The Neumann gap of a polyomino of 16 squares

· A · · · ·
· B C · · ·
D E F G H ·
I J K L M N
O · · · P ·

With ∂ψ/∂n = 0 on the boundary of these 16 unit squares, the continuum −∇² has λ₁ = 0. Bound λ₂. Does the Payne–Weinberger bound for convex regions survive?

Bounds are rounded outwards (lower ones down, upper ones up). Widths and ratios come from the printed bounds.

Let m be the mean of ψ on a square. Over adjacent pairs, Σ(m − m′)² ≤ ∫|∇ψ|², and the variance within the squares is at most ∫|∇ψ|²/π². Adding the variances between and within them gives 1/λ₂ ≤ 1/a + 1/π², where a is the gap of the squares' graph Laplacian.

Dropping BE, IJ, JK, KL and LM leaves a tree. Join every pair of squares by its path. By Cauchy–Schwarz, 16/a is at most the largest total length of the paths through one link.

link | smaller side | sizes | each side's summed distances to it | total length
FG | GHLMNP | 6, 10 | 10, 19 | 6×10 + 10×10 + 6×19 = 274
EF | DEIJO | 5, 11 | 7, 23 | 5×11 + 11×7 + 5×23 = 247
GH | HMNP | 4, 12 | 5, 30 | 4×12 + 12×5 + 4×30 = 228
HM | MNP | 3, 13 | 2, 42 | 3×13 + 13×2 + 3×42 = 191
DE | DIO | 3, 13 | 3, 35 | 3×13 + 13×3 + 3×35 = 183
CF | ABC | 3, 13 | 3, 29 | 3×13 + 13×3 + 3×29 = 165
DI | IO | 2, 14 | 1, 48 | 2×14 + 14×1 + 2×48 = 138
BC | AB | 2, 14 | 1, 42 | 2×14 + 14×1 + 2×42 = 126
IO | O | 1, 15 | 0, 62 | 15 + 62 = 77
AB | A | 1, 15 | 0, 56 | 15 + 56 = 71
MN | N | 1, 15 | 0, 56 | 15 + 56 = 71
MP | P | 1, 15 | 0, 56 | 15 + 56 = 71
EJ | J | 1, 15 | 0, 40 | 15 + 40 = 55
GL | L | 1, 15 | 0, 38 | 15 + 38 = 53
FK | K | 1, 15 | 0, 34 | 15 + 34 = 49

So a ≥ 8/137 and λ₂ ≥ 0.0580. The full Laplacian has the diagonal (1, 3, 2, 2, 4, 4, 3, 2, 3, 3, 3, 3, 4, 1, 1, 1). With 0.205 taken off it, the pivots are 0.795, 1.54, 1.14, 1.80, 2.22, 1.81, 2.24, 1.35, 1.98, 0.910, −1.27, 5.12, 3.18, 0.481, 0.488, 0.0051. Only K's is negative, so a > 0.205 and λ₂ ≥ 0.200. From above, try a bilinear ψ with these corner values:

  · −11 −12   ·   ·   ·   ·
  · −11  −9  −7   ·   ·   ·
−14 −11  −7  −1  12  16   ·
−15 −12  −6   4  13  20  24
−17 −15  −5   5  17  22  24
−18 −18   ·   ·  23  22   ·

Summed from A to P, ∫|∇ψ|² = (24 + 64 + 208 + 60 + 154 + 454 + 796 + 228 + 76 + 406 + 606 + 708 + 274 + 64 + 34 + 114)/6 = 2135/3, ∫ψ² = (4170 + 3280 + 1396 + 6114 + 2992 + 448 + 2158 + 8484 + 7870 + 3448 + 312 + 3774 + 11800 + 18256 + 10420 + 15924)/36 = 50423/18 and ∫ψ = 1. Without its mean, ψ gives λ₂ ≤ 0.255. On triangles of diameter h, Crouzeix–Raviart elements with Liu's correction, and conforming linear ones, give these lower and upper bounds:

h | edges | lower | upper | width/upper | time
1 | 108 | 0.216 | 0.255 | 15% | 10 ms
1/2 | 408 | 0.227 | 0.242 | 6.2% | 20 ms
1/4 | 1584 | 0.2311 | 0.2367 | 2.4% | 40 ms
1/8 | 6240 | 0.2327 | 0.2349 | 0.94% | 0.3 s (also bounding λ₃ to λ₆)

The farthest corners are 5 apart across and 4 in height. For a convex region, Payne and Weinberger would give λ₂ ≥ π²/41 ≥ 0.240. Here that is false: it is 1.02 times the upper bound 0.2349.